Sharing out the kinetic energy in H₆⁵⁺ as a flat double fork

Nucleus 1 (charge 1) is at (0,0,0.4); nucleus 2 (charge 1) is at (0,0,−0.4); nuclei 3,4 (charge 1) are at height z = 1.2, 0.5 from the z axis, at azimuths 0° and 180°; nuclei 5,6 (charge 1) are at height z = −1.2, 0.5 from the z axis, at azimuths 0° and 180°. They are held fixed. An electron in ℝ³, at distances r₁, …, r₆ from them, has H = −½Δ − 1/r₁ − … − 1/r₆ in atomic units. How well do fragments of fewer than 6 nuclei bound its ground energy E from below?

Bounds are rounded outwards (lower ones down, upper ones up). Gaps, and the percentages of them closed, come from the printed bounds.

The point group D₂h makes the sites within {1,2} and {3–6} equivalent. The distances are
site | to 1 | to 2 | to 3 | to 4 | to 5 | to 6
1 | 0 | 0.8 | 0.943 | 0.943 | 1.68 | 1.68
3 | 0.943 | 1.68 | 0 | 1 | 2.4 | 2.6

If H is an average of Hamiltonians with charges on fewer sites, E is at least the average of their ground energies, since H's ground state is a trial state for each of these fragments. If each fragment's weight is shared among its images under D₂h, it's enough to match the total charges 2 on {1,2} and 4 on {3–6}. Single atoms do best with charge 6 each and the weights 1/3 and 2/3, which gives E ≥ −18. For more sites, a search with linear programs picks weights, and charges in steps of 0.5. Beyond pairs it skips some sets of sites, favouring the most spread out. Pairs are certified in spheroidal coordinates, larger fragments by Birman–Schwinger.

With nearest-neighbour pairs:
−½Δ − 2/r₁ − 4/r₃ (sites 0.943 apart) ≥ −10.181, weight 1
Its images average to H, so E ≥ −10.181.

With all pairs:
−½Δ − 3/r₁ − 3/r₅ (sites 1.68 apart) ≥ −6.506, weight 2/3
−½Δ − 3/r₃ − 3/r₆ (sites 2.6 apart) ≥ −5.681, weight 1/3
The charges add up: (2/3)(3) = 2 on {1,2}; (2/3)(3) + (1/3)(6) = 4 on {3–6}. So E ≥ −(2/3)(6.506) − (1/3)(5.681) ≥ −6.231.

With triples:
−½Δ − 2/r₁ − 1.5/r₃ − 2.5/r₆ (sites 0.943, 1.68, 2.6 apart) ≥ −5.224, weight 1
Its images average to H, so E ≥ −5.224.

With quadruples:
−½Δ − 1/r₁ − 1.5/r₂ − 2/r₃ − 1.5/r₆ (sites 0.8, 0.943, 1.68, 1.68, 0.943, 2.6 apart) ≥ −5.186, weight 1/2
−½Δ − 1.5/r₁ − 1.5/r₃ − 1.5/r₅ − 1.5/r₆ (sites 0.943, 1.68, 1.68, 2.4, 2.6, 1 apart) ≥ −4.641, weight 1/2
The charges add up: (1/2)(2.5) + (1/2)(1.5) = 2 on {1,2}; (1/2)(3.5) + (1/2)(4.5) = 4 on {3–6}. So E ≥ −(1/2)(5.186) − (1/2)(4.641) ≥ −4.914.

All 6 nuclei together, with 16 Sturmian shells each, give −4.7129 ≤ E ≤ −4.7108 in 4.0 s. Gaps are measured from −4.7108.
fragments | site sets tried | lower | gap/(−E) | previous gap closed | added time
atoms | 2 | −18 | 282% | – | –
nearest-neighbour pairs | 2 | −10.181 | 116% | 59% | 0.2 s
all pairs | 6 | −6.231 | 32% | 72% | 0.2 s
triples | 5 | −5.224 | 11% | 66% | 7.6 s
quadruples | 6 | −4.914 | 4.3% | 60% | 16 s

By weight, the chosen pairs are 1.99 apart, against 1.55 over all 15 pairs. Searching again without one pair and its equivalents takes −6.231 to −6.827 for {1,5} and −6.269 for {3,6}. The pair bound lets each fragment choose its own state, with these uncertified moments:
state | ⟨−½Δ⟩ | ⟨1/r⟩ at 1,2 | ⟨1/r⟩ at 3–6
{1,5}, charges 3, 3 | 3.98 | 1.75 | 1.75
{3,6}, charges 3, 3 | 4.36 | – | 1.67
all 6 | 1.4 | 1.41 | 0.833
On average they pay 4.11 of kinetic energy for 10.3 of attraction, where the real state pays 1.4 for 6.1.

The nuclei repel by at least 11.47, so the −10.181 from nearest-neighbour pairs, unlike the atoms' bound, puts this geometry above −0.5, the energy of hydrogen and 5 distant bare nuclei.